14 spin-polarized electrons on Haldane's sphere at 2l = 21 with V₁ and V₃ repulsion

N = 14 spin-polarized electrons share the 22 orbitals of one Landau level on a sphere, a finite shell with l = 21/2. That is the value 2l = (3/2) N of the conjugate Laughlin ν = 2/3 state. With n_m the number of pairs of angular momentum 2l − m (m odd), and Haldane's pseudopotentials V_m as coefficients,
H = n₁ + 0.1 n₃.
Bound the ground-state energy E.

Bounds are rounded outwards (lower ones down, upper ones up), and the certificate's constant down. Gaps come from the printed numbers.

The 11 numbers n_m ≥ 0 sum to 91. Spread evenly over the pair states they give 17.609, the mean energy of all 319,770 states. The occupations 1100011111110000111110 of the L_z orbitals give E ≤ 14.846. An unrestricted determinant (0.1 s) gives E ≤ 14.269. The best vector in 8,512 occupation states (0.6 s) gives E ≤ 12.997. Gaps to the best upper bound are given as shares of the 4.612 gained below that mean.

Minimizing ⟨H⟩ over mean n_m, under conditions that every state obeys, bounds E from below. The rank-k density multipole has the square G_k = 14 + 2 Σ R_k(m) n_m ≥ 0, where the 6j symbol in R_k(m) = 22(−1)^m{21/2 21/2 21−m; 21/2 21/2 k} makes it a polynomial in x = (21 − m)(22 − m)/241.5 − 1: R₁ = x, R₂ = (483 x² + 2 x − 161)/320. The eight holes form h_m = n_m − (3/11) w_m ≥ 0 pairs in a channel of w_m states, so n₁ ≥ 123/11, n₃ ≥ 111/11, n₅ ≥ 9 and so on.
The G_k with k ≤ 1 leave the bound at the trivial 0.
With G₁ and G₂ alone, the minimum 1.977 has n₃ ≈ 19.77, n₅ ≈ 49.72 and n₂₁ ≈ 21.51, where R₂ ≈ −0.239, −0.478, 1.000 and G₁ = G₂ = 0. Dually, with rounded multipliers, every V_m ≥ 0.0504 + 0.2118 R₁ + 0.1614 R₂, and Σ R_k n_m ≥ −7, so E ≥ 91·0.0504 − 7·0.3732 ≥ 1.974.
With G₁, …, G₃ alone, the minimum 6.037 has n₁ ≈ 1.47, n₃ ≈ 45.68, n₁₁ ≈ 23.41 and n₁₃ ≈ 20.44, where R₃ ≈ −0.083, −0.454, 0.420, 0.197 and G₁ = G₂ = G₃ = 0. Dually, again with rounded multipliers, every V_m ≥ 0.2277 + 0.7486 R₁ + 0.8086 R₂ + 0.5417 R₃, so E ≥ 91·0.2277 − 7·2.0989 ≥ 6.028.
With G₁, …, G₄ alone, the minimum 9.605 has n₁ ≈ 6.08, n₃ ≈ 35.26, n₉ ≈ 23.76, n₁₁ ≈ 17.88 and n₂₁ ≈ 8.02, where R₄ ≈ −0.362, −0.180, −0.010, −0.349, 1.000 and G₁ = G₂ = G₃ = G₄ = 0.
With G₁, …, G₅ alone, the minimum 9.887 has n₁ ≈ 6.48, n₃ ≈ 34.11, n₉ ≈ 32.78, n₁₁ ≈ 4.48, n₁₅ ≈ 1.40 and n₁₇ ≈ 11.75, where R₅ ≈ −0.468, 0.215, −0.338, −0.010, 0.373, −0.059 and G₁ = G₂ = G₃ = G₄ = G₅ = 0.
Each row gives the bound, and the multipole that its minimum violates most, both from unrounded n_m.
conditions | E ≥ | gap | worst multipole | time
G_k, k ≤ 1 | 0.000 | 282% | G₂ = −73 | <1 ms
G_k, k ≤ 2 | 1.977 | 239% | G₃ = −67 | <1 ms
G_k, k ≤ 3 | 6.037 | 151% | G₄ = −37 | <1 ms
G_k, k ≤ 4 | 9.605 | 74% | G₁₁ = −26 | 1 ms
G_k, k ≤ 5 | 9.887 | 67% | G₈ = −25 | 1 ms
G_k, k ≤ 6 | 9.887 | 67% | G₈ = −25 | 2 ms
G_k, k ≤ 8 | 9.931 | 66% | G₉ = −27 | 2 ms
G_k, k ≤ 10 | 10.077 | 63% | G₁₁ = −13 | 3 ms
G_k, k ≤ 12 | 10.803 | 48% | G₁₅ = −1.9 | 3 ms
G_k, k ≤ 16 | 10.815 | 47% | G₁₉ = −0.49 | 5 ms
G_k, k ≤ 20 | 10.817 | 47% | all ≥ 0 | 7 ms
all G_k, holes | 12.668 | 7.1% | all ≥ 0 | 9 ms

A rounded certificate for the full linear program subtracts
0.1112 G₁ + 0.093 G₂ + 0.0431 G₃ + 0.007 G₁₂ + 0.0234 G₁₃ + 0.6858 h₁ + 0.0051 h₉ + 0.022 h₁₇ + 0.0069 h₁₉ + 0.0591 h₂₁
from H, leaving the constant 3.89499 and pair energies ≥ 0.09630. So E ≥ 91·0.09630 + 3.89499 ≥ 12.658. The best trial state's excess of 0.339 over that sits, by unrounded values, in G₃ (31%), G₁₃ (29%), G₂ (12%), h₁₇ (8%), G₁₂ (8%) and h₉ (4%), with the other 8% in smaller terms. The unrounded certificate, which isn't printed, proves the stronger 12.668.

For cubic O, O†O + OO† has no three-body part, so it constrains the n_m too. Its positivity for O = a†a†a† (T1: 27 blocks up to 4×4, 30 ms) gives 12.674 (gap 7.0%). Adding O = a†a†a (T2: 31 blocks up to 11×11, 0.1 s) gives 12.919 (gap 1.7%). In all, 12.919 ≤ E ≤ 12.997, with the lower bound from the run with T2, whose own certificate isn't printed.

The mean n_m for m ≤ 19 at each optimum, and the structure factor from all the unrounded n_m (uncertified):
m | x | spread evenly | linear program | + T1, T2 | best trial
1 | 0.74 | 16.15 | 11.18 | 11.18 | 11.19
3 | 0.42 | 14.58 | 14.87 | 17.37 | 18.05
5 | 0.13 | 13.00 | 21.67 | 15.78 | 14.04
7 | −0.13 | 11.42 | 8.22 | 10.64 | 11.11
9 | −0.35 | 9.85 | 6.82 | 8.57 | 9.68
11 | −0.54 | 8.27 | 7.23 | 8.12 | 8.43
13 | −0.70 | 6.70 | 8.54 | 7.86 | 7.06
15 | −0.83 | 5.12 | 8.37 | 5.76 | 5.43
17 | −0.92 | 3.55 | 2.45 | 3.80 | 3.66
19 | −0.98 | 1.97 | 1.36 | 1.58 | 1.96
G_k/14 for k = 1, …, 12, linear program: 0, 0, 0, 0.60, 1.64, 0.21, 0.21, 0.60, 0.68, 0.87, 0.15, 0.
+ T1, T2: 0.00, 0.03, 0.13, 0.54, 1.12, 0.65, 0.55, 0.51, 0.44, 0.35, 0.28, 0.21.
Best trial: 0.00, 0.03, 0.17, 0.55, 0.91, 0.82, 0.65, 0.47, 0.35, 0.28, 0.25, 0.26.

With the same H and other fluxes:
2l | E ≥ | E ≤
19 | 16.294 | 16.357
20 | 14.596 | 14.718
21 | 12.919 | 12.997
22 | 11.379 | 12.091
The cusp E(20) + E(22) − 2E(21) lies between −0.019 and 0.971, which leaves its sign open.